Heat-bath dynamics of the 4-state Potts chain

Each site of an infinite chain has one of the colours a, b, c, d. A configuration's weight has a factor 1/4 for each pair of equal neighbours and 1/2 for each a. At rate 1 each site is redrawn given all the others. Bound the generator's gap Δ in equilibrium.

All bounds are rounded outwards (lower ones down, upper ones up). The percentage width comes from the printed bounds, as does the percentage after “at least”, which is rounded down.

Minus the generator is H = Σhᵢ, with projectors hᵢ = 1 − (conditional average over site i). In each context, with a dot for that site, the odds of a:b:c:d are
1:32:32:32 in a·a
1:2:8:8 in a·b b·a
1:8:2:8 in a·c c·a
1:8:8:2 in a·d d·a
8:1:16:16 in b·b
2:1:1:4 in b·c c·b
2:1:4:1 in b·d d·b
8:16:1:16 in c·c
2:4:1:1 in c·d d·c
8:16:16:1 in d·d

Path coupling gives Δ ≥ κ if a one-site difference between two copies always heals faster, by κ, than it spreads. The difference heals at rate 1, and spreads at the total variation by which it shifts a neighbour's law. When the site beyond is a, b, c, d, that is:
difference | either side | worst total
a/b | 414/1843, 111/779, 45/152, 45/152 | 45/76
a/c | 414/1843, 45/152, 111/779, 45/152 | 45/76
a/d | 414/1843, 45/152, 45/152, 111/779 | 45/76
b/c | 6/19, 87/328, 87/328, 3/8 | 3/4
b/d | 6/19, 87/328, 3/8, 87/328 | 3/4
c/d | 6/19, 3/8, 87/328, 87/328 | 3/4
So κ = 1 − 3/4 = 1/4.

On 2 free sites (in parentheses) between fixed ones, the nonzero blocks of H are
a(16 fillings, from aa)a: eigenvalues 0, 13/19 (×2), 0.958, 1.04, 25/19 (×2), …
a(16 fillings, from aa)b (and 5 more with this spectrum): eigenvalues 0, (38 − 3√19)/38, 0.803, 0.919, 1.08, …
b(16 fillings, from aa)b (and 2 more with this spectrum): eigenvalues 0, 5/8, 0.792, 0.910, 1.09, …
b(16 fillings, from aa)c (and 5 more with this spectrum): eigenvalues 0, 0.704, 0.840, 0.851, 1.15, …

A short certificate, checked exactly, is M = {h₁,h₂} + ΣᵢΣ_P aᵢ(P) Pᵢ ≥ 0, where h = ΣP, with one projector P for each context:
context | a₁, a₂ | 1 − Σa
a·a, b·b, c·b, c·c, d·b, d·d | 0.35, 0.38 | 0.27
a·b, a·d | 0.3, 0.43 | 0.27
a·c | 0.32, 0.41 | 0.27
b·a, c·a, d·a | 0.4, 0.33 | 0.27
b·c, b·d, d·c | 0.36, 0.37 | 0.27
c·d | 0.37, 0.36 | 0.27
The anticommutators have total weight 1 at distance 1, as in H², and farther terms commute and have products ≥ 0. So the translates of M add up to at most H² − 0.27H, and Δ ≥ 0.27.

The transfer matrix on a, b, c, d is [[1,8,8,8], [4,2,8,8], [4,8,2,8], [4,8,8,2]]/8. From (4x + 3)²(32x² − 76x − 39) = 0 its top eigenvalue is (19 + √673)/16, with left vector (1, 1.789, 1.789, 1.789) and right (1, 0.8946, 0.8946, 0.8946). Unrounded, these give P(aa) = 0.00767, P(ab) = 0.0549, P(ac) = 0.0549, P(ad) = 0.0549, P(ba) = 0.0549, P(bb) = 0.0246, P(bc) = 0.0982, P(bd) = 0.0982, P(ca) = 0.0549, P(cb) = 0.0982, P(cc) = 0.0246, P(cd) = 0.0982, P(da) = 0.0549, P(db) = 0.0982, P(dc) = 0.0982, P(dd) = 0.0246, which add up to 1 before rounding.

Upper bounds. A test function Σₓe^(ikx)uₓ gives Δ ≤ f/S, its Dirichlet form over its variance, per site. Below, [w] is 1 where the string w occurs and 0 elsewhere. For u = [bc] at k = π, f sums probability × rate × |change|² over one direction of each move that contributes: a(b→a)c 0.0195 × 1/19 × 1; a(c→b)c 0.00489 × 8/19 × 1; a(d→b)c 0.0195 × 8/19 × 1; b(b→a)c 0.00874 × 1/4 × 1; b(c→a)a 0.0195 × 1/19 × 1; b(c→a)b 0.0350 × 8/41 × 1; b(c→a)c 0.00874 × 1/4 × 1; b(c→a)d 0.0350 × 1/4 × 1; b(c→b)a 0.0195 × 2/19 × 1; b(c→b)b 0.0350 × 1/41 × 1; b(c→b)c 0.00874 × 1/8 × 4; b(c→b)d 0.0350 × 1/8 × 1; b(d→b)c 0.0350 × 1/8 × 1; b(d→c)a 0.0195 × 8/19 × 1; b(d→c)b 0.0350 × 16/41 × 1; b(d→c)c 0.0350 × 1/8 × 1; b(d→c)d 0.00874 × 1/2 × 1; c(b→a)c 0.0350 × 8/41 × 1; c(c→b)c 0.00219 × 16/41 × 1; c(d→b)c 0.0350 × 16/41 × 1; d(b→a)c 0.0350 × 1/4 × 1; d(c→b)c 0.00874 × 1/2 × 1; d(d→b)c 0.00874 × 1/2 × 1. S is the Fourier sum of the covariances at all distances, and both come from unrounded values. The best few distinct bounds from each length of string, with k the best multiple of π/2 or π/3 for each u:
u | mean | covariance at distance 0, 1, … | k | S | f | Δ ≤
[a] | 0.172 | 0.143, −0.0220, 0.00340 | π | 0.1948 | 0.1351 | 0.694
[b] | 0.276 | 0.200, −0.0516, 0.0135 | π | 0.340 | 0.172 | 0.506
[a] − [b] | −0.104 | 0.438, −0.0883, 0.0192 | π | 0.664 | 0.397 | 0.598
[b] − [c] | 0 | 0.552, −0.147, 0.0393 | π | 0.954 | 0.470 | 0.493
[ab] | 0.0549 | 0.0519, −0.00301, 0.000465 | π | 0.0590 | 0.0774 | 1.32
[bc] | 0.0982 | 0.0886, −0.00965, 0.00280 | π | 0.116 | 0.118 | 1.02
Optimizing u on 2, 3, 4 sites (12, 48, 192 parameters, 0.1 s) gives Δ ≤ 0.493, 0.4873, 0.4872 at k = π.

Lower bounds. Let εₘ be the least nonzero level of m consecutive terms with the worst fixed boundary. Terms more than 1 apart commute, so their products are ≥ 0, and ‖h‖ ≤ 1. Squaring the block and adding its translates, as Knabe did, then gives Δ ≥ (mεₘ − 1)/(m − 1). Gosset and Mozgunov's weights j(m + 1 − j) on the terms give (25/21)(ε₄ − 1/5) at m = 4. More flexibly, a semidefinite program makes Σᵢⱼhᵢhⱼ/(m − |i − j|) − γΣhᵢ/m + Y⊗1 − 1⊗Y ≥ 0 on the block, where Y acts on the excited states of m − 1 terms, within each class of strings that they connect. Over all translates Y cancels and only distant products are missing, so H² ≥ γH and Δ ≥ γ.
m | largest matrix | εₘ ≥ | that boundary | Knabe | Gosset–Mozgunov | unknowns in Y | γ | seconds
2 | 16 | 5/8 | b…b | 1/4 | 1/4 | 96 | 0.402 | 0.08
3 | 64 | 0.5839 | b…b | 0.375 | 0.394 | 1920 | 0.4796 | 3
4 | 256 | 0.5488 | b…b | 0.3984 | 0.415 | – | not run | 0.4

What mattered at m = 3. Each version of that inequality is limited by a worst block state (uncertified), whose products at distance 0, 1, … add up to about the best γ, in units of its energy. With Y = 0 it has 24.6, 50.8, 24.6% of its energy on successive terms (averaged over degenerate states), whereas Y forces equal shares.
version | % of its energy in the leading contexts | products by distance | γ
Y = 0 | b·b: 11, c·c: 11, d·d: 11, b·c: 6, the rest: 61 | 1.000, −0.626, 0.010 | 0.383
no products beyond distance 1 | b·c: 7, b·d: 7, c·b: 7, c·d: 7, the rest: 72 | 1.000, −0.583 | 0.416
full | b·b: 7.5, c·c: 7.5, d·d: 7.5, b·c: 6.4, the rest: 71.1 | 1.000, −0.532, 0.011 | 0.4796

So 0.4796 ≤ Δ ≤ 0.4872, a width of 1.6% of the upper bound. The level ε₄ exceeds Δ by at least 12%.